Density-matrix conditions for a ring of 12 sites in the attractive Hubbard model

The 12 sites have one orbital each, and the 12 bonds are 1–2–…–12 and 1–12. The Hamiltonian is H = −t Σ hᵢⱼ + U Σ nᵢ↑nᵢ↓, where hᵢⱼ = Σσ (c†ᵢσ cⱼσ + h.c.) hops along a bond. Here t = 1 and U = −2, so energies are in units of t.

We bound E₀, the lowest energy of this finite lattice model with 11 electrons and any spin, by minimizing ⟨H⟩ under conditions that every two-electron density matrix obeys. The dual solutions are verified in interval arithmetic.

Bounds are rounded outwards (lower ones down, upper ones up, after a tiny safety margin that can shift even round values). Gaps, gains and their percentages come from the printed numbers.

The one-electron levels are ±2, ±1.732 (twice), ±1 (twice) and 0 (twice), so 11 free electrons leave an open shell, with one in the two orbitals at 0. The best determinant found gives E₀ ≤ −20.007 and a Lanczos vector of spin 1/2 over 731,808 determinants gives E₀ ≤ −20.727, a correlation energy of 0.720.

Averaged over spin rotations and the 24 permutations of the sites that preserve H, the one- and two-electron density matrices have 287 distinct entries, which fix ⟨H⟩ and are tied by ⟨Σnᵢ⟩ = 11 and ⟨c†c(Σnᵢ − 11)⟩ = 0. Condition D asks for ⟨A†A⟩ ≥ 0 for every combination A of products cc, which gives blocks of 78 singlet and 66 triplet pairs. Alone, it lets all 55 electron pairs take the ground state of two electrons with the one-body terms divided by 10. That energy is at least −2.0397 for a singlet and −0.3733 for a triplet, so E₀ ≥ 55×(−2.0397) = −112.1835.

Q does the same for c†c†, and G for c†c less a constant, with 144 charge and 144 spin operators. T1 and T2 ask for ⟨A†A + AA†⟩ ≥ 0 with A made of ccc or of c†cc, in which three-electron terms cancel. Here their terms lie on at most two sites or on one of the 12 connected triples. Symmetry splits the blocks further.

conditions | largest block | seconds | E₀ ≥ | gap/correlation energy
DQ | 24 | 0.5 | −111.233 | 12570%
DG | 36 | 1.4 | −21.315 | 82%
DQG | 36 | 1.1 | −21.231 | 70%
DQG + T1 | 39 | 1.3 | −21.203 | 66%
DQG + T2 terms within a bond | 36 | 1.1 | −21.231 | 70%
DQG + T2 terms on any two sites | 102 | 2.2 | −21.179 | 63%
DQG + T1 + T2 | 120 | 3.2 | −21.109 | 53%
DQG at Sᶻ = ½, without the spin average | 72 | 7.6 | −20.986 | 36%

The optima found violate the missing conditions by these lowest eigenvalues, for A with a unit vector of coefficients over distinct products of spin orbitals.

optimum | Q (singlet, triplet) | G (charge, spin) | T1 (spin ½, 3/2) | T2 (spin ½, 3/2)
D | −0.31, −0.30 | −5.8, −6.0 | −0.69, −0.38 | −5.6, −5.5
DQ | imposed | −4.5, −4.5 | −0.49, −0.38 | −4.5, −4.5
DG | −0.20, −0.017 | imposed | −0.014, ≥ 0 | −0.019, −0.0065
DQG | imposed | imposed | −0.013, ≥ 0 | −0.011, −0.0068
DQG + T1 | imposed | imposed | imposed | −0.0092, −0.0072

A most violated T2 operator at the DQG optimum has 45%, 50% and 5% of its weight on one, two and three sites. Of the 0.122 that T1 and T2 gain together, T1 alone brings 23% and T2 within bonds 0%. Taking one block out of DQG lowers its unrounded bound by 89.730 for G's spin block, 0.086 for G's charge block, 0.071 for Q's singlets, 0.034 for D's singlets, 0.017 for D's triplets and 0.001 for Q's triplets. Some of the uncertified optimal moments compare with the symmetry-averaged trial state's as follows.

moment | DQ | DQG | all five | trial state
⟨n₁↑n₁↓⟩ | 4.567 | 0.308 | 0.296 | 0.275
⟨h₁₂⟩ | 0.135 | 1.152 | 1.166 | 1.178
⟨S₁·S₂⟩ | −0.010 | −0.088 | −0.097 | −0.097
natural occupation 5 | 1.000 | 1.878 | 1.912 | 1.918
natural occupation 6 | 1.000 | 0.552 | 0.546 | 0.539
natural occupation 7 | 1.000 | 0.552 | 0.546 | 0.539

As the electron number N varies, the first three rungs give these lower bounds.

N | best determinant | trial spin | E₀ ≤ | DQ | DG | DQG | last gap/correlation energy
7 | −13.950 | 1/2 | −14.547 | −44.270 | −14.990 | −14.956 | 69%
8 | −15.771 | 0 | −16.585 | −58.210 | −16.746 | −16.731 | 18%
9 | −17.291 | 1/2 | −17.991 | −74.080 | −18.455 | −18.423 | 62%
10 | −19.094 | 0 | −19.895 | −91.808 | −20.093 | −20.064 | 21%
11 | −20.007 | 1/2 | −20.727 | −111.233 | −21.315 | −21.231 | 70%
12 | −21.337 | 0 | −22.041 | −132.001 | −22.347 | −22.294 | 36%
13 | −22.007 | 1/2 | −22.727 | −113.233 | −23.311 | −23.231 | 70%